Three lower bounds compared for a hindered plane rotor

A plane rotor has H = −d²/dθ² + V with V = −(1/4) cos 2θ − (1/2) cos 4θ, on 2π-periodic functions and in units of its rotational constant. E₀ is its lowest energy. Bound E₀ by a solvable potential, by a factorization and by Temple's inequality.

Bounds are rounded outwards (lower ones down, upper ones up), and energy variances are rounded up. Gaps, percentages and ratios of misses come from the rounded numbers as printed.

The ground state has no node, so work among states even in θ. With c = cos θ ∈ [−1, 1], V = −4c⁴ + 7c²/2 − 1/4.

Without V, level n is n². Since
  V + 3/4 = −4c⁴ + 7c²/2 + 1/2 = (1 − c²)(4c² + 1/2) ≥ 0
min–max gives E₀ ≥ −3/4.

For real W(θ), integrating ‖ψ′ + Wψ‖² by parts gives H = A†A + U, with A = d/dθ + W and U = V + W′ − W². As A†A ≥ 0, E₀ ≥ inf U, and a number lies under U if the difference can be written with no negative term. With W = (bc³ + ac) sin θ, U = b²c⁸ + (2ab − b²)c⁶ + (a² − 2ab + 4b − 4)c⁴ + (−a² + 2a − 3b + 7/2)c² − a − 1/4, and inf U is largest near a = −0.216 and b = 0.977. For W = (c³ − 13c/60) sin θ,
  W′ = 4c⁴ − 103c²/30 + 13/60 and W² = −c⁸ + 43c⁶/30 − 1729c⁴/3600 + 169c²/3600
  U = c⁸ − 43c⁶/30 + 1729c⁴/3600 + 71c²/3600 − 1/30
  U + 1/25 = (c² − 3/4)²(c⁴ + c²/15 + 8/675) + 4c⁴/675 ≥ 0
so E₀ ≥ −1/25 = −0.04.

Let E₁ be the next level in this sector. Without V, level n is n². Since
  V + 3/4 = −4c⁴ + 7c²/2 + 1/2 = (1 − c²)(4c² + 1/2) ≥ 0
min–max gives E₁ ≥ 1 − 3/4 = 1/4. If E₁ ≥ ρ, then (H − E₀)(H − ρ) ≥ 0, so a state of mean energy η < ρ and variance σ² gives Temple's bounds η − σ²/(ρ − η) ≤ E₀ ≤ η.

For ψ = 1 − 2c²/15 + 4c⁴/15, Hψ = −16c⁸/15 + 22c⁶/15 − 4c⁴/15 − c²/5 + 1/60. Averaging over the normalized measure, ⟨cⁿ⁺²⟩/⟨cⁿ⟩ = (n + 1)/(n + 2) and odd moments vanish, so ⟨c²⟩ = 1/2, ⟨c⁴⟩ = 3/8, ⟨c⁶⟩ = 5/16, ⟨c⁸⟩ = 35/128, ⟨c¹⁰⟩ = 63/256, ⟨c¹²⟩ = 231/1024, ⟨c¹⁴⟩ = 429/2048 and ⟨c¹⁶⟩ = 6435/32768. Then
  ‖ψ‖² = ⟨16c⁸/225 − 16c⁶/225 + 124c⁴/225 − 4c²/15 + 1⟩ = 7/360 − 1/45 + 31/150 − 2/15 + 1 = 1927/1800
  (ψ, Hψ) = ⟨−64c¹²/225 + 8c¹⁰/15 − 4c⁸/3 + 326c⁶/225 − 53c⁴/225 − 91c²/450 + 1/60⟩ = −77/1200 + 21/160 − 35/96 + 163/360 − 53/600 − 91/900 + 1/60 = −7/400
  ‖Hψ‖² = ⟨256c¹⁶/225 − 704c¹⁴/225 + 68c¹²/25 − 16c¹⁰/45 − 124c⁸/225 + 7c⁶/45 + 7c⁴/225 − c²/150 + 1/3600⟩ = 143/640 − 1573/2400 + 3927/6400 − 7/80 − 217/1440 + 7/144 + 7/600 − 1/300 + 1/3600 = 37/57600
so η = (−7/400)/(1927/1800) = −63/3854 and σ² = (37/57600)/(1927/1800) − (63/3854)² < 0.000333. Thus E₀ ≥ −63/3854 − 0.000333/(1/4 + 63/3854) > −0.017597.

So −0.017597 ≤ E₀ ≤ −0.016346, a gap of 0.17% of the zero-point energy (0.734). Numerically (uncertified) E₀ ≈ −0.0163714. On the same scale the lower bounds −0.750000, −0.040000 and −0.017597 miss it by 100%, 3.2% and 0.17%, and the upper by 0.0035%. Here Temple's inequality comes 0.0236286/0.0012256 ≈ 19 times closer than the factorization.